The order of the levels of the Deutsch potential

In the continuum in three dimensions, H = −½∇² + V(r) in atomic units, with V(r) = −(1 − e^(−0.1r))/r. A level's label starts with its number of radial nodes plus ℓ + 1. In what order do the lowest levels come, and how short a proof does each step have?

Bounds are rounded outwards (lower ones down, upper ones up), and each staircase's heights away from the curve that it bounds, sometimes with an extra margin. Gaps between levels come from the printed numbers.

At a fixed energy ε, w = √r times the radial function obeys w″ = Qw in the variable ln r, with Q = (ℓ + ½)² + 2r²(V − ε). By Sturm's theorem its zeros count the sector's levels below ε, and raising Q can only remove zeros. So a staircase above Q can prove that one level is below ε, and a staircase below Q that the next is above. The table lists consecutive levels from a validated integration, with the running number of states, not counting spin. It then gives the gap to the next level, between the middles of their intervals and relative to the lower one's binding energy, a separating ε, and the fewest steps found for the two staircases, with at most 60 each and round radii.

level | E between | states | gap | ε | steps
1s | −0.05565 and −0.05564 | 1 | 26% | −0.045 | 5 + 4
2p | −0.04095 and −0.04094 | 4 | 17% | −0.038 | 10 + 10
2s | −0.03414 and −0.03413 | 5 | 11% | −0.032 | 22 + 8
3d | −0.03051 and −0.03050 | 10 | 13% | −0.0293 | 16 + 9
3p | −0.02643 and −0.02642 | 13 | 14% | −0.0239 | 13 + 8
4f | −0.022843 and −0.022842 | 20 | 1.5% | – | none found
3s | −0.022508 and −0.022507 | 21 | 9.3% | −0.0215 | 47 + 19
4d | −0.02043 and −0.02042 | 26 | 12% | −0.0192 | 19 + 24
4p | −0.01802 and −0.01801 | 29 | – | – | –

Two of these pairs of staircases are written out below. On a step of height ±k², let a be k times its length in ln r. Then y = w′/w becomes k(y + k tanh a)/(k + y tanh a) for +k², and k(y − k tan a)/(k + y tan a) for −k². A finite first step starts w at y = k, and the last step adds a zero if it's entered with y < −k. A wall is an infinitely high step, which starts w at zero or ends the count. Each row gives the radius where a step ends, its height (proved in interval arithmetic), a, the new y and the zeros so far. The proof itself uses unrounded a and y.

For 3d < −0.0293, Q = 6.25 − 2r + 0.0586r² + 2r e^(−0.1r), and a staircase above Q must give at least one zero:
r | height | a | y | zeros
5.6 | 6.26 | – | 2.502 | 0
7.6 | 3.29 | 0.5539 | 2.015 | 0
9.1 | 1.55 | 0.2243 | 1.688 | 0
10.5 | 0.23 | 0.06863 | 1.386 | 0
12 | −0.94 | 0.1295 | 1.062 | 0
13.5 | −2.08 | 0.1699 | 0.7235 | 0
15 | −3.07 | 0.1846 | 0.3679 | 0
17 | −3.87 | 0.2462 | −0.1208 | 0
21.5 | −4.6 | 0.5037 | −1.345 | 0
24 | −3.64 | 0.2099 | −2.060 | 0
26.5 | −1.85 | 0.1348 | −2.825 | 0
29.5 | 1.34 | 0.1241 | −3.839 | 0
33 | 6.5 | 0.2858 | −5.386 | 0
38 | 16.57 | 0.5743 | −10.43 | 0
52 | 61.28 | 2.455 | 8.681 | 1
∞ | wall | – | – | 1

For 3p > −0.0293, Q = 2.25 − 2r + 0.0586r² + 2r e^(−0.1r), and a staircase below Q must give at most one zero:
r | height | a | y | zeros
3.6 | 0.83 | – | 0.9110 | 0
5.4 | −0.55 | 0.3007 | 0.4932 | 0
7 | −1.93 | 0.3605 | −0.02695 | 0
8.7 | −3.43 | 0.4027 | −0.8209 | 0
11 | −5.34 | 0.5421 | −2.815 | 0
27 | −8.92 | 2.682 | −0.9108 | 1
32 | −5.41 | 0.3952 | −2.248 | 1
38 | 0.86 | 0.1594 | −3.407 | 1
∞ | 12.56 | – | k ≈ 3.544 | 1

For 3p < −0.0239, Q = 2.25 − 2r + 0.0478r² + 2r e^(−0.1r), and a staircase above Q must give at least two zeros:
r | height | a | y | zeros
4.1 | 2.3 | – | 1.517 | 0
5.8 | 0.3 | 0.1900 | 1.066 | 0
7.1 | −1.2 | 0.2215 | 0.6716 | 0
8.4 | −2.5 | 0.2658 | 0.2161 | 0
9.9 | −3.9 | 0.3245 | −0.4322 | 0
11.5 | −5.5 | 0.3513 | −1.385 | 0
19 | −7.1 | 1.338 | 10.59 | 1
28.5 | −12.6 | 1.439 | −0.6899 | 1
33 | −9.2 | 0.4447 | −2.395 | 1
38 | −3 | 0.2444 | −4.314 | 1
44 | 7.9 | 0.4121 | −8.019 | 1
59 | 51 | 2.095 | 12.20 | 2
∞ | wall | – | – | 2

For 4f > −0.0239, Q = 12.25 − 2r + 0.0478r² + 2r e^(−0.1r), and a staircase below Q must give no zeros:
r | height | a | y | zeros
10.5 | 3.86 | – | 1.965 | 0
13.5 | 0.96 | 0.2462 | 1.483 | 0
16 | −1.06 | 0.1749 | 1.037 | 0
18.5 | −2.58 | 0.2332 | 0.5685 | 0
31 | −3.88 | 1.017 | −1.784 | 0
36 | −1.03 | 0.1518 | −2.651 | 0
43 | 4.16 | 0.3624 | −3.543 | 0
∞ | 15.79 | – | k ≈ 3.974 | 0